The lowest energy per electron in the attractive Hubbard model on the dimerized chain

Spin-½ electrons move on an infinite one-dimensional lattice with sites A and B in each cell. Each cell's bonds, with the far end's cell offset in brackets, are of two types:
  α (strong): A–B, with t = 1
  β (weak): B–A(1), with t = 0.5
Each site has two bonds.

  H = −Σ_bonds t T_ij + Σ_sites U d_i,

with T_ij = Σ_σ (c†_iσ c_jσ + h.c.), n_i = n_i↑ + n_i↓ and d_i = n_i↑ n_i↓. Here U = −8. What is the least x = x_c for which H + xN ≥ 0 at every electron number N? Then −x_c is the infimum of the energy per electron.

Bounds are rounded outwards (lower ones down, upper ones up), and Lanczos's values of Δ up; a tiny safety margin can shift even round values. Percentages come from the printed bounds.

A lower bound on x_c. A pair of energy Δ shows that x_c ≥ −Δ/2. At wave number k the one-electron levels solve ε² − 1.25 − cos k = 0. Apply c†_A↑ c†_A↓ + c†_B↑ c†_B↓, summed over the cells R with phase exp(ikR) at k = 0, to the empty lattice. Lanczos's recursion from this state has the diagonal elements −8, 0, 0, 0, 0 and squared couplings 5, 1.6, 3.4, 20/17. Two vectors give Δ = −4 − √(16 + 5) ≤ −8.5825, and further ones −8.5946, −8.5952 and −8.5952.
A larger basis has every configuration, up to translation, that H reaches in a few steps from a pair within one site. With 50 of them, the lowest Δ is about −8.595 at k = 0, −8.589 at π/6, −8.571 at π/3, −8.543 at π/2, −8.512 at 2π/3, −8.486 at 5π/6 and −8.475 at π. At k = 0 the proved bounds are:
steps | configurations | x_c is at least
1 | 6 | 4.2912
2 | 10 | 4.2973
3 | 14 | 4.2976
Going on to 50 configurations adds nothing at this precision.
One electron at k = 0 has energy at most −1.5000, so x_c ≥ 1.5, which is no better.

An upper bound. Spread the terms of one cell of H + xN over equivalent places in a cluster operator h, or in several (I, II, …). The whole is then a positive sum of symmetric copies of these, so if the empty state is lowest in each, it is an exact ground state. The table has the least x for which this was proved, with each type of term's total shared equally and with the shares optimized. In equal sharing, each of several clusters counts once for every symmetric copy that it has per cell. All sites are equivalent. Sites are named by position, so B1 is site B of cell 1.
row | sites | bonds | equal weights | optimized | excess over 4.2976 | seconds
(a) | A0 B0; B0 A1 | 1α; 1β | 4.829 | 4.501 | 4.7% | <0.1
(b) | A0 B0 A1 | 1α 1β | 4.542 | 4.326 | 0.66% | <0.1
(c) | A0 B0 A1 B1 | 2α 1β | 4.404 | 4.304 | 0.15% | <0.1
(d) | A0 B0 A1 B1 A2 | 2α 2β | 4.427 | 4.299 | 0.033% | 0.2
(e) | A0 B0 A1 B1 A2 B2 | 3α 2β | 4.350 | 4.299 | 0.033% | 0.5
(f) | A0 B0 A1 B1 A2 B2 A3 | 3α 3β | 4.387 | 4.298 | 0.0093% | 2

Row (a), with sites numbered from 1 as listed, has bonds α 12 in I and β 12 in II. At x = 4.51, take
  h on I = −T_12 − 10.667(d_1 + d_2)/2 + 6.01(n_1 + n_2)/2.
  h on II = −0.5 T_12 − 5.333(d_1 + d_2)/2 + 3.01(n_1 + n_2)/2.
With 1, 2, … electrons the lowest levels are all positive: about 2.01, 0.01, 2.68, 1.35 on I; 1.01, 0.01, 1.35, 0.69 on II. So x_c ≤ 4.51. The table's 4.501 has a separate certificate, not shown, with less rounded coefficients.

Row (b) has bonds α 12, β 23. At x = 4.33, take
  h = −T_12 − 0.5 T_23 − 2.875 d_1 − 13.214 d_2 + 0.089 d_3 + 1.682 n_1 + 6.936 n_2 + 0.042 n_3.
The levels are all positive: about 0.003, 0.006, 0.08, 0.19, 1.15, 1.32. So x_c ≤ 4.33. The table's 4.326 has a separate certificate.

Row (d) has bonds α 12 34, β 23 45. At x = 4.3, take
  h = −0.273 T_12 − 0.727 T_34 − 0.353 T_23 − 0.147 T_45 − 0.001 d_1 − 4.364 d_2 − 6.965 d_3 − 4.689 d_4 + 0.019 d_5 + 0.066 n_1 + 2.291 n_2 + 3.698 n_3 + 2.535 n_4 + 0.01 n_5.
The levels are all positive: about 0.001, 0.0009, 0.008, 0.02, 0.07, 0.10, 0.31, 0.41, 1.10, 1.20. So x_c ≤ 4.3. The table's 4.299 has a separate certificate.

Row (f) is best, and equal weights reach only 4.35. Result: 4.2976 ≤ x_c ≤ 4.298. So no larger complex can lie more than 0.0004 per electron below the best of the trial states. The upper bound comes from row (f), by a separate certificate that is not shown.